A particle in a convex pentagon

The vertices are A(0, 0), B(3, 0), C(6, 2), D(8, 4) and E(0, 3). Bound the lowest eigenvalue λ of the continuum −∇² with hard walls.

Bounds are rounded outwards (lower ones down, upper ones up), and mean energies are rounded up. Gaps and errors come from the printed bounds.

Each side has a linear function d that vanishes on it, and a point's distance from it is d/|∇d|.

side | function | length | value at (2, 3/2) | length/distance
AB | d₁ = y | 3 | 3/2 | 2
BC | d₂ = 3y + 6 − 2x | √13 | 13/2 | 2
CD | d₃ = y + 4 − x | 2√2 | 7/2 | 8/7
DE | d₄ = x + 24 − 8y | √65 | 14 | 65/14
EA | d₅ = x | 3 | 2 | 3/2

The area is S = 19, the perimeter P = 20.496, and the last column adds up to Q = 11.286. As 13d₁ + d₂ + 2d₄ = 54, the inradius is R ≤ 54/(13 + √13 + 2√65) ≤ 1.650. With j = 2.4048255… the first zero of J₀, the classical inequalities for convex regions give:

name | inequality | bound
Hersch | λ ≥ (π/2R)² | 0.9062
Makai | λ ≥ (πP/4S)² | 0.7178
Faber–Krahn | λ ≥ πj²/S | 0.9562
Pólya–Szegő | λ ≤ j²Q/2S | 1.718
Pólya | λ ≤ (πP/2S)² | 2.872

Next, |∇ψ|² = (1/10)(∂xψ + 3∂yψ)² + (1/10)(3∂xψ − ∂yψ)². The longest chords in these directions are (27/23)×(1, 3) (between B and (96/23, 81/23)) and (5/3)×(3, −1) (between E and (5, 4/3)). On a chord t×v, the squared derivative along v costs at least π²/t², so λ ≥ π²(529/7290 + 9/250) ≥ 1.071.

Barta's bound is the infimum of −∇²φ/φ for a positive φ. With φ = d₁^0.4 d₂^0.6 d₃^0.4 d₄^0.9 d₅^0.8 that ratio is

0.24/d₁² + 3.12/d₂² + 0.48/d₃² + 5.85/d₄² + 0.16/d₅² − 1.44/(d₁d₂) − 0.32/(d₁d₃) + 5.76/(d₁d₄) − 2.4/(d₂d₃) + 28.08/(d₂d₄) + 1.92/(d₂d₅) + 6.48/(d₃d₄) + 0.64/(d₃d₅) − 1.44/(d₄d₅).

Exact Bernstein coefficients on 12 triangles show it to be at least 0.87. At (2.3, 1.4), where d = (1.4, 5.6, 3.1, 15.1, 2.3), it is 0.8725. This bound is below Faber–Krahn's.

Crouzeix–Raviart elements prove λ₂ ≥ 2.36, so Temple's bound is mean − variance/(2.36 − mean). The trial states are d₁d₂d₃d₄d₅ times a polynomial. The mean energy and variance below belong to the polynomial that is best for Temple, and Rayleigh's upper bound has its own.

degree | terms | mean | variance | Temple | Rayleigh | gap/Rayleigh | time
0 | 1 | 2.093 | 5.89 | no bound | 2.093 | – | 6 ms
1 | 3 | 1.562 | 0.8886 | 0.448 | 1.517 | 70% | 6 ms
2 | 6 | 1.499 | 0.708 | 0.676 | 1.435 | 53% | 9 ms
4 | 15 | 1.530 | 0.435 | 1.005 | 1.382 | 27% | 10 ms
6 | 28 | 1.515 | 0.338 | 1.115 | 1.372 | 19% | 30 ms
8 | 45 | 1.470 | 0.258 | 1.180 | 1.3694 | 14% | 40 ms

Lehmann–Goerisch with 646 quintic finite-element functions gives 1.367858 ≤ λ ≤ 1.367859. Measured from the latter, Temple's error at degree 8 is about 120 times Rayleigh's. At C, with 168.7°, ψ grows as r^1.07, but these polynomials as r².